A lower bound worked in full for H₂PCHO, (4e, 3o)

The model geometry is C1, with these bond lengths in Å: C–O 1.20; C–P 1.87; C–H1 1.12; P–H2 1.42; P–H3 1.42. Angles: O–C–P 125°, H1–C–P 114°, H2–P–C 95°, H3–P–C 96°. Dihedrals: O–C–P–H2 133°, H3–P–C–O 37°, H1–C–P–H2 −51°. H is the Coulomb Hamiltonian of 4 electrons in the 3 natural orbitals of a singlet CASSCF/def2-SVP solution, with 14 inner orbitals kept full.

Orbitals (main atomic weights):
1: nonbonding; O 2s 38%, O 2p 31%
2: π(C–O); O 2p 63%, C 2p 36%
3: π*(C–O); C 2p 59%, O 2p 36%

With E_pq = Σ_σ a†_pσ a_qσ, and leaving out the constant energy of the nuclei and inner orbitals, H = Σ h_pq E_pq + ½ Σ (pq|rs)(E_pq E_rs − δ_qr E_ps). The integrals below, rounded to whole millihartrees (mEh), define this finite model, whose lower bounds say nothing about the continuum. Those not related to them by permutation symmetry are zero.
h₁₁ = −2394, h₂₂ = −2085, h₃₃ = −1646, h₁₂ = −3, h₁₃ = −8, h₂₃ = 342
(11|11) = 582, (22|22) = 575, (33|33) = 573, (11|22) = 508, (11|33) = 509, (22|33) = 555
(12|12) = 46, (13|13) = 64, (23|23) = 178
(11|13) = 3, (11|23) = −127, (12|13) = −29, (12|23) = 2, (12|33) = 1, (13|22) = 3, (13|33) = 4, (22|23) = −106, (23|33) = −67

Enclose its lowest singlet energy E by a trial state and a certificate short enough to check.

Energy bounds are rounded outwards (lower ones down, upper ones up), and floors on eigenvalues are rounded down. Gaps come from the printed energies.

The determinant Φ with occupations |220⟩ has E₀ = 2h₁₁ + 2h₂₂ + (11|11) + (22|22) + 4(11|22) − 2(12|12) = −5861. These orthogonal functions have its spin:
E₃₂²Φ/2, with coupling to Φ (23|23) = 178, lies −2h₂₂ + 2h₃₃ − (22|22) + (33|33) − 4(11|22) + 4(11|33) + 2(12|12) − 2(13|13) = 844 above it
E₃₁²Φ/2, with coupling to Φ (13|13) = 64, lies −2h₁₁ + 2h₃₃ − (11|11) + (33|33) − 4(11|22) + 4(22|33) + 2(12|12) − 2(23|23) = 1411 above it
On Φ and these, H − E₀ has the lower triangle [0; 178, 844; 64, 46, 1411]. The coefficients 1, −0.2, −0.04 give E ≤ −5861 − 39.5664/1.0416 ≤ −5898.98. Full CI, which is numerically exact, gives E ≤ −5898.993, so the correlation energy E₀ − E is 37.993 mEh.

On 4 electrons, H is a sum over pairs of K = (h + h′)/3 + v, where h and h′ act on the pair's two electrons and v is their repulsion. A singlet has on average 3 singlet and 3 triplet pairs. Each costs at least K's lowest eigenvalue for its spin (the D condition). The normalized pair 11 has 2×(−2394)/3 + 582 = −1014.0, and 12 has (−2394 − 2085)/3 + 508 ± 46. Here are K's blocks, as rounded lower triangles, each with a floor on its eigenvalues that was proved by exact elimination.
Singlet 11, 12, 13, 22, 23, 33: [−1014.0; −1.4, −939.0; 0.5, −42.0, −773.7; 46.0, −1.4, 2.8, −815.0; −41.0, 2.3, 0, 11.3, −510.7; 64.0, 0, 1.9, 178.0, 66.5, −524.3] ≥ −1030.2
Triplet 12, 13, 23: [−1031.0; 16.0, −901.7; 1.7, 0, −866.7] ≥ −1033.0
So E ≥ −3×1030.2 − 3×1033.0 = −6189.6, a gap of 765% of the correlation energy.

Holes give the Q condition. The full shell has the Fock elements F₁₁ = −2394 + 582 + 2×508 − 46 + 2×509 − 64 = 112, F₂₂ = −2085 + 575 + 2×508 − 46 + 2×555 − 178 = 392, F₃₃ = −1646 + 573 + 2×509 − 64 + 2×555 − 178 = 813, F₁₂ = −1, F₁₃ = 3 and F₂₃ = −56, and the energy tr(h + F) = −4808. Its 2 holes have −F for h and the same repulsion, and form one singlet pair.
Singlet 11, 12, 13, 22, 23, 33: [358.00; 1.41, 50.00; 0, −100.00, −352.00; 46.00, 1.41, 2.83, −209.00; −41.01, 2.00, 2.00, −70.71, −472.00; 64.00, 0, 1.41, 178.00, −15.56, −1053.00] ≥ −1091.00
So E ≥ −4808 − 1091.00 = −5899.00, which is exact but for rounding, since any state of one pair is allowed.